The best order of 6 unequal ions in a linear harmonic trap

6 classical particles move on the x axis: 2 of kind A (charge q = 1, trap energy 1.5x²), 2 of kind B (charge q = 2, trap energy 0.5x²) and 2 of kind C (charge q = 2, trap energy 2x²). A pair at distance r adds qq′/r. Find the order in the ground state, and enclose its energy E₀.

Bounds, including the cost of other orders, are rounded outwards (lower ones down, upper ones up), and the closest rival's energy down and its slack up. Percentages come from the printed bounds.

Clusters first. Write each trap energy as kx²/2. The k total 16, so Lagrange's identity bounds the trap energy below by Σ_pairs kk′r²/32, and each pair can be minimized alone.
pair | number | energy | best r | minimum
AA | 1 | (9/32)r² + 1/r | 1.211 | 1.2382
AB | 4 | (3/32)r² + 2/r | 2.201 | 1.3628
AC | 4 | (3/8)r² + 2/r | 1.387 | 2.1634
BB | 1 | (1/32)r² + 4/r | 4 | 1.5000
BC | 4 | (1/8)r² + 4/r | 2.52 | 2.3811
CC | 1 | (1/2)r² + 4/r | 1.587 | 3.7798
So E₀ ≥ 30.14. The sum of a triple's three such pair energies has the minimum (certified as below) AAB 4.140 (×2), AAC 6.102 (×2), BAB 4.235 (×2), BAC 6.074 (×8), CAC 8.743 (×2), BCB 6.326 (×2), BCC 8.956 (×2). Each pair lies in 4 triples, and dividing the total by 4 gives E₀ ≥ 31.39. The 15 clusters of 4, divided by 6, give 32.64. The 6 clusters of 5, divided by 4, give 33.71.

In a fixed order each pair energy is convex in x′ − x, so it lies above its tangent at trial positions, a constant force qq′/r². The particles then decouple. With G the net force on one from the others, minimizing kx²/2 − Gx gives E ≥ E_trial − Σ (kx − G)²/(2k) for that whole order. Take BCAACB at −2.63, −1.04, −0.28, 0.28, 1.04, 2.63. For each later particle, a row gives the distance, the pair energy and the force on that particle.
B₁ | 1.59, 2.51572, 1.582 | 2.35, 0.85106, 0.362 | 2.91, 0.68729, 0.236 | 3.67, 1.08992, 0.297 | 5.26, 0.76046, 0.145
C₂ | 0.76, 2.63158, 3.463 | 1.32, 1.51515, 1.148 | 2.08, 1.92308, 0.925 | 3.67, 1.08992, 0.297
A₃ | 0.56, 1.78571, 3.189 | 1.32, 1.51515, 1.148 | 2.91, 0.68729, 0.236
A₄ | 0.76, 2.63158, 3.463 | 2.35, 0.85106, 0.362
C₅ | 1.59, 2.51572, 1.582
particle | G | kx | slack
B₁ | −2.622 | −2.63 | 3.20×10⁻⁵
C₂ | −4.251 | −4.16 | 0.00104
A₃ | −0.748 | −0.84 | 0.00141
A₄ | 0.748 | 0.84 | 0.00141
C₅ | 4.251 | 4.16 | 0.00104
B₆ | 2.622 | 2.63 | 3.20×10⁻⁵
The rows' pair energies sum to 5.90445 + 7.15973 + 3.98815 + 3.48264 + 2.51572, and the trap adds 11.47850. The minimum for BCAACB is therefore in [34.5242, 34.5292].

trial for BCAACB | lower | upper | gap/E₀
equal spacing 1.1 from −2.75, matched to the equilibrium | 22 | 40 | 52%
equilibrium rounded to 0.1 | 33.89 | 34.60 | 2.1%
equilibrium rounded to 0.01 | 34.5242 | 34.5292 | 0.014%
equilibrium rounded to 0.001 | 34.528622 | 34.528669 | 0.00014%
Measured from the final upper bound, the cluster bounds leave 13%, 9.1%, 5.5% and 2.4%.

The closest rival, BACACB, taken at −2.58, −1.18, −0.42, 0.29, 1.07, 2.65, has the unbalanced forces 0.013, 0.104, −0.194, 0.157, −0.098, 0.018, so it can't go below its energy less its slack, 35.005 − 0.013 = 34.992. Certifying all 48 orders (up to reflection) at their equilibria, in interval arithmetic, took 0.08 s. The table has the lowest 14 and the highest two.
rank | order | spacings | E, at least
1 | BCAACB | 1.59, 0.77, 0.56, 0.77, 1.59 | 34.528664
2 | BACACB | 1.40, 0.75, 0.72, 0.77, 1.59 | 35.004
3 | BAACCB | 1.39, 0.60, 0.71, 0.94, 1.59 | 35.142
4 | BACCAB | 1.40, 0.75, 0.89, 0.75, 1.40 | 35.53
5 | BBCAAC | 1.37, 1.20, 0.72, 0.55, 0.80 | 37.31
6 | BBAACC | 1.38, 1.01, 0.57, 0.71, 0.97 | 37.34
7 | BBACAC | 1.38, 1.02, 0.73, 0.71, 0.81 | 37.47
8 | ACACBB | 0.76, 0.72, 0.73, 1.21, 1.37 | 38.12
9 | ACCABB | 0.76, 0.89, 0.73, 1.02, 1.37 | 38.33
10 | AACCBB | 0.61, 0.69, 0.90, 1.21, 1.37 | 38.53
11 | BCAABC | 1.58, 0.75, 0.54, 0.74, 0.88 | 39.69
12 | ABCACB | 0.66, 0.97, 0.70, 0.76, 1.58 | 39.91
13 | ABACCB | 0.66, 0.80, 0.70, 0.93, 1.59 | 39.93
14 | BACABC | 1.40, 0.73, 0.70, 0.75, 0.87 | 40.23
47 | AABBCC | 0.55, 0.59, 0.82, 0.81, 0.91 | 49.06
48 | ACBBCA | 0.70, 0.79, 0.82, 0.79, 0.70 | 50.08
The first equilibrium's energy is at most 34.528665. So 34.528664 ≤ E₀ ≤ 34.528665, and the ground state is BCAACB. Any inequivalent order costs at least 0.47 more, about 1.4% of E₀.